Density-matrix bounds for HAlCl as the Al–Cl bond stretches, (5e, 5o)

The model geometry is Cs, with these bond lengths in Å: Al–Cl 2.12; Al–H 1.61. Angle: H–Al–Cl 116°. From there Al–Cl is set to r = 1.8, 2.12, 2.5, 3.1 and 3.6 Å, the pieces moving rigidly. At each point H is the Coulomb Hamiltonian of 5 electrons in the 5 natural orbitals of a ²A′ CASSCF/def2-SVP solution, with 13 inner orbitals (11 a′, 2 a″) kept full. This finite model is defined by its integrals in double precision, and its lower bounds say nothing about the continuum.

Orbitals at 2.12 Å (Cs labels; main atomic weights; outer means beyond the valence shells):
1 (a″): Cl 3pπ
2 (a′): on Cl; Cl 3p 80%, Cl 3s 10%
3 (a′): on Al; Al 3p 51%, Al 3s 39%
4 (a′), 5 (a″): outer Cl d

E(r) is H's lowest doublet eigenvalue, in millihartree (mEh) from −701.808 hartree. The correlation energy will mean its depth below Φ, the high-spin determinant of these orbitals with most weight in that state. How do the lower bounds hold up along this path, and what do they prove about its shape?

Energy bounds are rounded outwards (lower ones down, upper ones up). The gaps and percentages that follow come from the printed numbers, and are rounded up where marked ≤.

⟨H⟩ is linear in the one- and two-electron density matrices (the moments), so its minimum under conditions that every state obeys is a lower bound, here certified in interval arithmetic. The minimizing moments are called the optimum. With annihilators a, occupations n = a†a and their total N, ⟨B†B⟩ ≥ 0 for any linear combination B of monomials aa (D), a†a† (Q) or a†a (G). For aaa (T1) or a†aa (T2), the three-electron terms cancel in ⟨B†B + BB†⟩ ≥ 0. With S_z = S = 1/2, the sum rules are ⟨X(N↑ − 3)⟩ = ⟨X(N↓ − 2)⟩ = ⟨XS₊⟩ = 0 for X = 1 or a†a.

Full CI gives the trial state Ψ (²A′), which is numerically exact, so the gaps below are the lower bounds' own slack.
r | natural occupations | weight of Φ | correlation energy | E ≤
1.8 Å | 1.99 1.99 1.00 0.02 0.01 | 0.99 | 28.7 | 21.272
2.12 Å | 1.99 1.98 1.00 0.01 0.01 | 0.99 | 27.9 | −28.006
2.5 Å | 1.99 1.98 1.00 0.02 0.01 | 0.99 | 27.1 | −0.861
3.1 Å | 1.99 1.97 1.00 0.02 0.01 | 0.98 | 27.1 | 65.467
3.6 Å | 2.00 1.91 1.00 0.09 0.00 | 0.93 | 27.7 | 96.603

Lower bounds, with each gap as a share of the correlation energy:
r | DQ | DQG | DQG+T1 | DQG+T1+T2
1.8 Å | −43.3 (225%) | 20.885 (1.3%) | 21.217 (0.19%) | 21.263 (0.031%)
2.12 Å | −90.0 (222%) | −28.517 (1.8%) | −28.074 (0.24%) | −28.009 (0.011%)
2.5 Å | −58.1 (211%) | −1.443 (2.1%) | −0.948 (0.32%) | −0.862 (≤ 0.0037%)
3.1 Å | 15.6 (184%) | 64.356 (4.1%) | 65.350 (0.43%) | 65.465 (≤ 0.0074%)
3.6 Å | 76.1 (74%) | 96.230 (1.3%) | 96.561 (0.15%) | 96.600 (0.011%)
mean seconds | 0.07 | 0.1 | 0.2 | 1.0

Next is the DQG optimum, uncertified. An eigenvalue is the least value of a condition's mean square over B with coefficients of norm 1 (– if above −10⁻⁵).
r | DQG gap | largest difference from Ψ's occupations | T1 eigenvalue | T2 eigenvalue | gap closed by T1
1.8 Å | 0.387 | 0.0005 | −0.0011 | −0.0018 | 86%
2.12 Å | 0.511 | 0.0008 | −0.0013 | −0.0022 | 87%
2.5 Å | 0.582 | 0.0012 | −0.0017 | −0.0028 | 85%
3.1 Å | 1.111 | 0.0017 | −0.0021 | −0.0029 | 89%
3.6 Å | 0.373 | 0.0018 | −0.0010 | −0.0014 | 89%

At 2.12 Å, Ψ has the leading weights |22100⟩ 0.986, |11111⟩ 0.0058, |20120⟩ 0.0031 (digits are occupations of that point's natural orbitals, in order). The DQG optimum violates T1, for example on orbitals 1 [Cl 3pπ], 2 [on Cl] and 4, 5 [outer Cl d]. Take B₁ = a₅↑a₁↓a₁↑ and B₂ = a₄↑a₂↓a₁↑ (braces are anticommutators).
rounded mean of | Ψ | DQG
{B₁†, B₁} = n₁↑n₁↓n₅↑ + (1−n₁↑)(1−n₁↓)(1−n₅↑) = 1 − n₁↑ − n₁↓ − n₅↑ + n₁↑n₁↓ + n₁↑n₅↑ + n₁↓n₅↑ | 0.0029 | 0.0019
{B₂†, B₂} = n₁↑n₂↓n₄↑ + (1−n₁↑)(1−n₂↓)(1−n₄↑) | 0.0017 | 0.0016
{B₁†, B₂} = [n₁↑ + (1−n₁↑)]a†₁↓a†₅↑a₄↑a₂↓ = a†₁↓a†₅↑a₄↑a₂↓ | −0.0022 | −0.0027
In the last column the cross term's size exceeds the Cauchy–Schwarz limit √(0.0019×0.0016) = 0.0017. For B = B₁ + B₂, ⟨B†B + BB†⟩ = 0.0019 + 0.0016 − 2×0.0027 = −0.0019, against 0.0002 in Ψ. Alone, this 2×2 block gives E ≥ −28.392, closing 24% of the gap.

That optimum also violates T2, for example on orbitals 1 [Cl 3pπ], 2 [on Cl] and 4, 5 [outer Cl d]. Take B₁ = a†₁↓a₄↑a₂↑ and B₂ = a†₂↓a₅↑a₂↑.
rounded mean of | Ψ | DQG
{B₁†, B₁} = (1−n₁↓)n₂↑n₄↑ + n₁↓(1−n₂↑)(1−n₄↑) = n₁↓ − n₁↓n₂↑ − n₁↓n₄↑ + n₂↑n₄↑ | 0.0030 | 0.0019
{B₂†, B₂} = n₂↑(1−n₂↓)n₅↑ + (1−n₂↑)n₂↓(1−n₅↑) | 0.0017 | 0.0016
{B₁†, B₂} = −[n₂↑ + (1−n₂↑)]a†₂↓a†₄↑a₅↑a₁↓ = −a†₂↓a†₄↑a₅↑a₁↓ | 0.0022 | 0.0027
In the last column the cross term's size exceeds the Cauchy–Schwarz limit √(0.0019×0.0016) = 0.0017. For B = B₁ − B₂, ⟨B†B + BB†⟩ = 0.0019 + 0.0016 − 2×0.0027 = −0.0019, against 0.0003 in Ψ. Alone, this 2×2 block gives E ≥ −28.392, closing 24% of the gap.

At 3.1 Å, where the DQG gap is largest in mEh, Ψ has the leading weights |22100⟩ 0.982, |20120⟩ 0.0063, |11111⟩ 0.0042. The DQG optimum violates T2, for example on orbitals 1 [Cl 3pπ], 2 [σ(Al–Cl)], 4 [partly outer] and 5 [outer Cl d]. Take B₁ = a†₅↑a₅↓a₂↓ and B₂ = a†₄↑a₅↓a₁↓.
rounded mean of | Ψ | DQG
{B₁†, B₁} = n₂↓(1−n₅↑)n₅↓ + (1−n₂↓)n₅↑(1−n₅↓) = n₅↑ − n₂↓n₅↑ + n₂↓n₅↓ − n₅↑n₅↓ | 0.0024 | 0.0014
{B₂†, B₂} = n₁↓(1−n₄↑)n₅↓ + (1−n₁↓)n₄↑(1−n₅↓) | 0.0012 | 0.0003
{B₁†, B₂} = −[n₅↓ + (1−n₅↓)]a†₂↓a†₄↑a₅↑a₁↓ = −a†₂↓a†₄↑a₅↑a₁↓ | 0.0016 | 0.0020
In the last column the cross term's size exceeds the Cauchy–Schwarz limit √(0.0014×0.0003) = 0.0006. For B = B₁ − B₂, ⟨B†B + BB†⟩ = 0.0014 + 0.0003 − 2×0.0020 = −0.0023, against 0.0004 in Ψ. Alone, this 2×2 block gives E ≥ 64.575, closing 20% of the gap.

That optimum also violates T1, for example on orbitals 1 [Cl 3pπ], 2 [σ(Al–Cl)], 4 [partly outer] and 5 [outer Cl d]. Take B₁ = a₄↑a₂↓a₁↓ and B₂ = a₅↓a₁↓a₁↑.
rounded mean of | Ψ | DQG
{B₁†, B₁} = n₁↓n₂↓n₄↑ + (1−n₁↓)(1−n₂↓)(1−n₄↑) = 1 − n₁↓ − n₂↓ − n₄↑ + n₁↓n₂↓ + n₁↓n₄↑ + n₂↓n₄↑ | 0.0028 | 0.0035
{B₂†, B₂} = n₁↑n₁↓n₅↓ + (1−n₁↑)(1−n₁↓)(1−n₅↓) | 0.0012 | −0.0002
{B₁†, B₂} = −[n₁↓ + (1−n₁↓)]a†₂↓a†₄↑a₅↓a₁↑ = −a†₂↓a†₄↑a₅↓a₁↑ | −0.0017 | −0.0021
The last column's −0.0002 for B₂ is already impossible, and the cross term makes it worse. For B = B₁ + 2B₂, ⟨B†B + BB†⟩ = 0.0035 − 4×0.0002 − 4×0.0021 = −0.0057, against 0.0008 in Ψ. Alone, this 2×2 block gives E ≥ 64.512, closing 14% of the gap.

At 3.6 Å, Ψ has the leading weights |22100⟩ 0.933, |21110⟩ 0.035, |20120⟩ 0.027. The DQG optimum violates T2, for example on orbitals 1 [Cl 3pπ] and 5 [outer Cl p]. For B = a†₅↓a₅↑a₁↑, {B†, B} = n₁↑n₅↑(1−n₅↓) + (1−n₁↑)(1−n₅↑)n₅↓ = n₅↓ + n₁↑n₅↑ − n₁↑n₅↓ − n₅↑n₅↓ has the rounded mean 0.0000 in Ψ, but −0.0003 in that optimum. Alone, this inequality, the better of two tried, gives E ≥ 96.280, closing 13% of the gap.

One point's lower bound and another's upper bound enclose E(3.6 Å) − E(2.12 Å), which the trial energies put at 124.609.
conditions | at least | at most | width over that
DQG | 96.230 − (−28.006) = 124.236 | 96.603 − (−28.517) = 125.12 | 0.71%
DQG+T1 | 96.561 − (−28.006) = 124.567 | 96.603 − (−28.074) = 124.677 | 0.088%
DQG+T1+T2 | 96.600 − (−28.006) = 124.606 | 96.603 − (−28.009) = 124.612 | 0.0048%
DQG proves that 2.12 Å is the lowest of these points in this orbital space, whereas DQ cannot rule out 1.8 Å or 2.5 Å.